Classical Heisenberg spins on the breathing kagome lattice, with J₁, J₂, J₃, J₄ and J₄′

The infinite breathing kagome lattice has sites (0,0), (2,0), (0,2), repeated with periods (5,0) and (0,5), with metric R² = x² + xy + y². Each site has a classical unit vector S in three dimensions, and H = Σ J Sᵢ·Sⱼ, counting each pair once, with couplings labelled by symmetry class.

class | R² | example | pairs per site
1 | 4 | (0,0) to (2,0) | 1
2 | 9 | (−3,0) to (0,0) | 1
3 | 19 | (−3,0) to (0,2) | 2
4 | 25 | (0,0) to (5,0) | 2
4′ | 25 | (0,2) to (5,2) | 1

Bound the ground-state energy per site, E₀, for (J₁, J₂, J₃, J₄, J₄′) = (8, 1, −4, 1, 4), (3, 1, −1, −1, 1), (10, 4, 3, −2, 2) and (−10, −1, −2, 1, 2).

The Luttinger–Tisza method relaxes |S| = 1 on every site to ⟨|S|²⟩ = 1 on average. The energy is then a quadratic form in Fourier modes, so E₀ ≥ min λ(k), where λ is the lowest eigenvalue of Λ = ½ Σ J e^(ik·r), summed over the separations r from one sublattice to another. Here k·r = ux + vy, and the sublattices are those of (0,0), (0,2) and (2,0). The nonzero upper entries are
Λ₁₁ = J₄(cos 5u + cos 5v) + J₄′ cos(5u−5v)
Λ₁₂ = (1/2)J₁ e^(2iv) + (1/2)J₂ e^(−3iv) + (1/2)J₃(e^(i(5u−3v)) + e^(i(−5u+2v)))
Λ₁₃ = (1/2)J₁ e^(2iu) + (1/2)J₂ e^(−3iu) + (1/2)J₃(e^(i(2u−5v)) + e^(i(−3u+5v)))
Λ₂₂ = J₄(cos(5u−5v) + cos 5v) + J₄′ cos 5u
Λ₂₃ = (1/2)J₁ e^(i(2u−2v)) + (1/2)J₂ e^(i(−3u+3v)) + (1/2)J₃(e^(i(2u+3v)) + e^(i(−3u−2v)))
Λ₃₃ = J₄(cos 5u + cos(5u−5v)) + J₄′ cos 5v

Symmetric points of the zone, with some exact eigenvalues, are:
k₁ = (0°, 0°): (4J₄ + 2J₄′ − J₁ − J₂ − 2J₃)/2 (×2), J₁ + J₂ + 2J₃ + 2J₄ + J₄′
k₂ = (36°, 0°): (2J₃ − J₁ − J₂ − 2J₄′)/2, and two more
k₃ = (−24°, 24°): (2J₁ − J₂ − 2J₃ − 2J₄ − J₄′)/2, (2J₂ − J₁ − 2J₃ − 2J₄ − J₄′)/2, (4J₃ − J₁ − J₂ − 2J₄ − J₄′)/2

For (8, 1, −4, 1, 4), in terms of each class's mean C = ⟨Sᵢ·Sⱼ⟩, the energy per site is E = 8C₁ + C₂ − 8C₃ + 2C₄ + 4C₄′ ≥ −23. A squared sum of the spins a, b, c, … of a cluster is never negative, and averaging it over the cluster's symmetry images constrains these means. Brackets give the classes of its pairs.
On the equilateral triangle a (0,0), b (2,0), c (0,2) [all pairs in class 1], ⟨|a + b + c|²⟩ = 3 + 6C₁, so L₁ = 1 + 2C₁ ≥ 0.
On the equilateral triangle a (0,−3), b (−3,0), c (0,0) [all pairs in class 2], ⟨|a + b + c|²⟩ = 3 + 6C₂, so L₂ = 1 + 2C₂ ≥ 0.
On (−3,0), (0,0), (2,0) [bc in class 1; ab in 2; ac in 4], L₃ = ⟨|a + b + c|²⟩ = 3 + 2C₁ + 2C₂ + 2C₄ ≥ 0.
On a (2,0), b (5,0), c (0,2), d (0,5) [ac in 1; ab, cd in 2; ad, bc in 3; bd in 4′], ⟨|a − b + c − d|²⟩ = 4 + 2C₁ − 4C₂ − 4C₃ + 2C₄′, so L₄ = 2 + C₁ − 2C₂ − 2C₃ + C₄′ ≥ 0. So E + 31/2 = L₁ + (7/2)L₂ + L₃ + 4L₄ ≥ 0.
In floating point, λ = 11/2, −25/2, −31/2 at the symmetric points. The least found is −31/2, at k₃.
Coplanar spins at azimuth k·r + φ on the site at r (one φ for each sublattice), with k = (24°, −24°), φ = (0°, 168°, −168°), all at polar angle 90° (as whenever none is given), have C = (−1/2, −1/2, 1, −1/2, −1/2) and E = −31/2. So E₀ = −31/2. Relative to the size of the upper bound, the gaps were 48% (bonds) and 0 (squares). The lower bound used only ⟨|S|²⟩ = 1, so it holds for every mode. The uniform mode has eigenvalue 7, so at magnetization M, E ≥ −31/2 + (45/2)M², and a field h ≥ 45, which adds −hM, saturates the spins.

For (3, 1, −1, −1, 1), E = 3C₁ + C₂ − 2C₃ − 2C₄ + C₄′ ≥ −9.
On a (0,−3), b (−3,0), c (2,0), d (0,2) [cd in 1; ab in 2; ac, bd in 3; ad, bc in 4], ⟨|c + d − a − b|²⟩ = 4 + 2C₁ + 2C₂ − 4C₃ − 4C₄, so L₅ = 2 + C₁ + C₂ − 2C₃ − 2C₄ ≥ 0. So E + 4 = L₁ + L₅ + (1 + C₄′) ≥ 0.
Here λ = −2, −4, −7/2 at the symmetric points. The least found is −4, at k₂.
Coplanar spins with k = (24°, −24°), φ = (0°, 168°, −168°) have C = (−1/2, −1/2, 1, −1/2, −1/2) and E = −7/2. Noncoplanar spins with periods (10,0), (0,10), pointing along [1,−1,0] at (0,0); [−1,0,1] at (2,0); [0,1,−1] at (0,2); [1,1,0] at (5,0); [−1,−1,0] at (0,5); [0,1,1] at (0,−3); [−1,0,−1] at (−3,0); [0,−1,1] at (5,2); [1,0,−1] at (2,5); [−1,1,0] at (5,5); [0,−1,−1] at (5,−3); [1,0,1] at (−3,5), have C = (−1/2, −1/2, 1/2, 0, −1) and E = −4. So E₀ = −4. The gaps were 125% (bonds) and 0 (squares).

For (10, 4, 3, −2, 2), E = 10C₁ + 4C₂ + 6C₃ − 4C₄ + 2C₄′ ≥ −26.
On (5,0), (0,2), (2,5) [all pairs in class 3], ⟨|a + b + c|²⟩ = 3 + 6C₃, so L₆ = 1 + 2C₃ ≥ 0.
On (0,0), (5,0), (0,5) [ab, ac in 4; bc in 4′], ⟨|2a − b − c|²⟩ = 6 − 8C₄ + 2C₄′, so L₇ = 3 − 4C₄ + C₄′ ≥ 0.
On a (−3,0), b (0,0), c (−5,2), d (0,2) [ac, bd in 1; ab in 2; ad, bc in 3; cd in 4′], ⟨|2a + 2b + c + d|²⟩ = 10 + 8C₁ + 8C₂ + 8C₃ + 2C₄′, so L₈ = 5 + 4C₁ + 4C₂ + 4C₃ + C₄′ ≥ 0. So E + 12 = 3L₁ + L₆ + L₇ + L₈ ≥ 0.
Here λ = −12, −6, −3 at the symmetric points. The least found is −12, at k₁.
Coplanar spins with k = (0°, 0°), φ = (0°, −120°, 120°) have C = (−1/2, −1/2, −1/2, 1, 1) and E = −12. So E₀ = −12. The gaps were 117% (bonds) and 0 (squares).

For (−10, −1, −2, 1, 2), E = −10C₁ − C₂ − 4C₃ + 2C₄ + 2C₄′ ≥ −19.
On the sites of L₃, ⟨|3b − a − 2c|²⟩ = 14 − 12C₁ − 6C₂ + 4C₄, so L₉ = 7 − 6C₁ − 3C₂ + 2C₄ ≥ 0.
On the sites of L₈, ⟨|a + b − c − d|²⟩ = 4 − 4C₁ + 2C₂ − 4C₃ + 2C₄′, so L₁₀ = 2 − 2C₁ + C₂ − 2C₃ + C₄′ ≥ 0. So E + 11 = L₉ + 2L₁₀ ≥ 0.
Here λ = −11, −9.6827, −19/2 at the symmetric points. The least found is −11, at k₁.
Collinear spins with k = (0°, 0°), φ = (0°, 0°, 0°) have C = (1, 1, 1, 1, 1) and E = −11. So E₀ = −11. The gaps were 73% (bonds) and 0 (squares).